Lower bounds from smaller clusters, for charges (−1, −1, +4, −1, −1) of masses (3, 3, 1, 1, 1) in a plane

Five point charges move in a continuous plane, with H = Σ pᵢ²/2mᵢ + Σᵢ<ⱼ qᵢqⱼ/rᵢⱼ and ħ = 1. Particles 1 to 5 have charges −1, −1, +4, −1, −1 and masses 3, 3, 1, 1, 1. E is the bottom of the spectrum, at zero total momentum, with identical particles symmetric in space. Labels such as 13 name groups of particles. Bound E by splitting H.

Bounds are rounded outwards (lower ones down, upper ones up). Gaps, and percentages of them, come from the printed numbers.

If H is split into pieces, E is at least the sum of their ground energies. An attraction −g/r with kinetic energy νk²/2, where the momentum k is conjugate to the separation, has the ground energy −2g²/ν. An isolated pair has ν = 1/mᵢ + 1/mⱼ:
attracting pairs | g | ν | energy alone
13, 23 | 4 | 4/3 | −24
34, 35 | 4 | 2 | −16

Drop the repulsions (12, 14, 15, 24, 25, 45) and divide each particle's kinetic energy equally among its attractions. Rounded down, the pairs get ν₁₃ = ν₂₃ = 7/12; ν₃₄ = ν₃₅ = 1.25, so E ≥ −2[2 × 16/(7/12) + 2 × 16/1.25] ≥ −160.92. Better, particle 3 gives 0.5 to 13 and 0.5 to 23. Then ν₁₃ = ν₂₃ = 5/6; ν₃₄ = ν₃₅ = 1, and E ≥ −2[2 × 16/(5/6) + 2 × 16/1] = −140.80.

At zero total momentum p₁ can be eliminated, and any combination Σcₙpₙ with cⱼ − cᵢ = 1 (and c₁ = 0) is conjugate to the separation of i and j. A semidefinite program picks
k₁₃ = 0.57p₂ + p₃ + 0.563p₄ + 0.563p₅, ν₁₃ = 1.025
k₂₃ = −0.57p₂ + 0.43p₃ − 0.007p₄ − 0.007p₅, ν₂₃ = 1.025
k₃₄ = −0.193p₃ + 0.807p₄ + 0.003p₅, ν₃₄ = 1.544
k₃₅ = −0.193p₃ + 0.003p₄ + 0.807p₅, ν₃₅ = 1.544
To three decimals, Σνk² is 0.666p₂² + 1.33p₃² + 1.33p₄² + 1.33p₅² + 0.666p₂·p₃ + 0.666p₂·p₄ + 0.666p₂·p₅ + 0.665p₃·p₄ + 0.665p₃·p₅ + 0.665p₄·p₅, and twice the kinetic energy is 0.667p₂² + 1.333p₃² + 1.333p₄² + 1.333p₅² + 0.667p₂·p₃ + 0.667p₂·p₄ + 0.667p₂·p₅ + 0.667p₃·p₄ + 0.667p₃·p₅ + 0.667p₄·p₅. Unrounded, the latter minus the former is positive semidefinite. So E ≥ −2[2 × 16/1.025 + 2 × 16/1.544] ≥ −103.89.

A triple can also keep part of a repulsion. Each takes a positive part of the kinetic form, which fixes its three ν (rounded here, with their shares of the isolated values; the rest of each is spent in triples that lack that pair). Its energy is at least inf (hφ)/φ for its Hamiltonian h and any φ > 0 (Barta). Here log φ is a polynomial of 255 terms in compactified distances, and Bernstein expansions verify the infimum. With optimized shares:
123: potential −2.12/r₁₃ − 2.12/r₂₃ + 1/r₁₂, with ν₁₃ = 0.6835 (51%), ν₂₃ = 0.6835 (51%), ν₁₂ = 0.2274 (34%). Its pair 13 alone would have −13.15, and the triple is above −21.951.
134 (and likewise 135, 234, 235): potential −0.94/r₁₃ − 1.48/r₃₄ + 1/r₁₄, with ν₁₃ = 0.2774 (21%), ν₃₄ = 0.6483 (32%), ν₁₄ = 0.2807 (21%). Its pair 34 alone would have −6.757, and the triple is above −8.472.
345: potential −1.04/r₃₄ − 1.04/r₃₅ + 1/r₄₅, with ν₃₄ = 0.4595 (23%), ν₃₅ = 0.4595 (23%), ν₄₅ = 0.3620 (18%). Its pair 34 alone would have −4.708, and the triple is above −5.476.
So E ≥ −21.951 − 4 × 8.472 − 5.476 ≥ −61.32.

From above, 300 correlated Gaussians give E ≤ −57.09, in ball arithmetic. Relative to that energy:
pieces | E ≥ | gap | seconds
pairs, equal shares | −160.92 | 182% | –
pairs, tuned shares | −140.80 | 147% | –
pairs, mixed momenta | −103.89 | 82% | 0.04
triples | −61.32 | 7.4% | 230
Thus −61.32 ≤ E ≤ −57.09, from the row for triples. Triples close 91% of the gap that pairs leave.

The rest is uncertified. The triples' own trial energies add up to −60.70, so up to about 15% of their gap comes from bounding them, and the rest from the splitting. With the repulsions dropped, the best triples would give about −101. In the Gaussian state the repulsion is 8.17 (12), 19.2 (14, 15, 24, 25) and 3.34 (45), or 66% of the pairs' gap of 46.80. Each triple's mean in that state exceeds its bound. The last column is the loss, relative to |E|, of the best splitting without that triple and its copies.
triple | mean | excess, over all copies | loss without it
123 | −21.147 | 0.804 | 17%
134 (×4) | −7.760 | 2.848 | 41%
345 | −4.911 | 0.565 | 5.8%

The relaxations' optimal ⟨1/r⟩, beside the Gaussian state's:
pairs | coupling | pairs' optimum | triples' optimum | Gaussians
12 | +1 | dropped | 7.5 | 8.17
13, 23 | −4 | 15.6 | 12 | 12.0
14, 15, 24, 25 | +1 | dropped | 4.3 | 4.80
34, 35 | −4 | 10.4 | 6.6 | 6.07
45 | +1 | dropped | 2.8 | 3.34